Casimir bounds for Cr₅V₄ as a 3×3 grid

Sites 1, 3, 7, 9 are V⁴⁺ (s = 1/2); sites 2, 4, 5, 6, 8 are Cr³⁺ (s = 3/2). H = Σ J Sᵢ·Sⱼ over 12 bonds (model values, cm⁻¹):
J = 20 on 1–2, 1–4, 2–3, 3–6, 4–7, 6–9, 7–8, 8–9
J = 12 on 2–5, 4–5, 5–6, 5–8
Bound E₀, the lowest of its 16,384 energies, by splitting H into solvable pieces.

Bounds are rounded outwards (lower ones down, upper ones up). Gaps, the slack and its shares come from the printed numbers.

If H is a sum of pieces, E₀ is at least the sum of their lowest eigenvalues. S(A) sums the spins on the sites A, so S(A)² = Σ s(s+1) + 2Σ Sᵢ·Sⱼ. Two such spins of sizes a and b, coupled to c (written a ⊗ b → c), have S(A)·S(B) = [c(c+1) − a(a+1) − b(b+1)]/2. Images are under the 8 symmetries generated by (2 4)(3 7)(6 8) and (1 3)(4 6)(7 9).

Minimizing each bond, E₀ ≥ −8×20×(1/2)×(3/2 + 1) − 4×12×(3/2)×(3/2 + 1) = −380. That would need S₅·S(2,4,6,8) = −4×3.75 = −15, below its minimum −10.5.

A star is a site with some of its neighbours. A linear program shares the couplings among stars:
  12 S₅·S(2,4,6,8) ≥ −12×(3/2)×(6 + 1) = −126
  20 S₁·S(2,4) ≥ −20×(1/2)×(3 + 1) = −40; likewise S₃·S(2,6), S₇·S(4,8) and S₉·S(6,8)
So E₀ ≥ −126 − 4×40 = −286. Bicliques such as S(1,5)·S(2,4) gain nothing.

Any state's mean energy bounds E₀ from above. A collinear state with 2, 4, 6, 8 down satisfies every bond and gives −4×27 − 8×15 = −228. In a coupled state Sᵢ acts as gᵢS(A) (projection theorem), with g = 1 at first. Joining A to B adds the energy K times the product S(A)·S(B), where K = Σ J gᵢgⱼ over the bonds between them:
  Align S(1,5,9) to 5/2: g = 1/5 for s = 1/2 and 3/5 for s = 3/2.
  Align S(2,6) to 3: g = 1/2.
  Align S(4,8) to 3: g = 1/2.
  S(4,8) with S₇, 3 ⊗ 1/2 → 5/2: product (8.75 − 12 − 0.75)/2 = −2, K = 2×20×(1/2) = 20, energy −40; g scales by (12 − 2)/8.75 = 8/7 and −1/7.
  S(2,6) with S₃, 3 ⊗ 1/2 → 5/2: product (8.75 − 12 − 0.75)/2 = −2, K = 2×20×(1/2) = 20, energy −40; g scales by (12 − 2)/8.75 = 8/7 and −1/7.
  S(2,3,6) with S(4,7,8), 5/2 ⊗ 5/2 → 5: product (30 − 8.75 − 8.75)/2 = 6.25, K = 0, energy 0; g scales by 1/2 and 1/2.
  S(1,5,9) with S(2,3,4,6,7,8), 5/2 ⊗ 5 → 5/2: product (8.75 − 8.75 − 30)/2 = −15, K = 4×20×(1/5)×(2/7) + 4×12×(2/7)×(3/5) = 12.8, energy −192.
So E₀ ≤ −2×40 − 192 = −272, with S = 5/2.

method | certified E₀ | relative gap to −280.24
12 bonds | ≥ −380.00 | 36%
+ 31 stars | ≥ −286.00 | 2.1%
+ 4 bicliques | ≥ −286.00 | 2.1%
+ mixtures of S(A)², S(B)², S(A)·S(B) (0.1 s) | ≥ −286.00 | 2.1%
SDP, ⟨O†O⟩ ≥ 0 for O linear in the spins (8 moments, <0.1 s) | ≥ −448.33 | 60%
SDP, O quadratic (92 moments, <0.1 s) | ≥ −280.76 | 0.19%
collinear | ≤ −228.00 | 19%
coupled | ≤ −272.00 | 2.9%
diagonalization (blocks ≤ 512, 0.2 s) | −280.25 to −280.24 | 0

Uncertified ⟨Sᵢ·Sⱼ⟩, averaged over images, in the ground state (coupled state in brackets): −0.98 (−0.93) on 1–2, −2.57 (−2.57) on 2–5. The last split's slack, −280.24 + 286 = 5.76, divides among its pieces by how far their means in that state (from unrounded correlations) exceed their minima:
piece | mean | minimum | share with images
20 S₁·S(2,4) | −39.21 | −40 | 55%
12 S₅·S(2,4,6,8) | −123.42 | −126 | 45%

Diagonalization finds S = 5/2 for the ground state. It puts other total spins, led by 3/2, above −248.81, so at least 31.43 cm⁻¹ higher.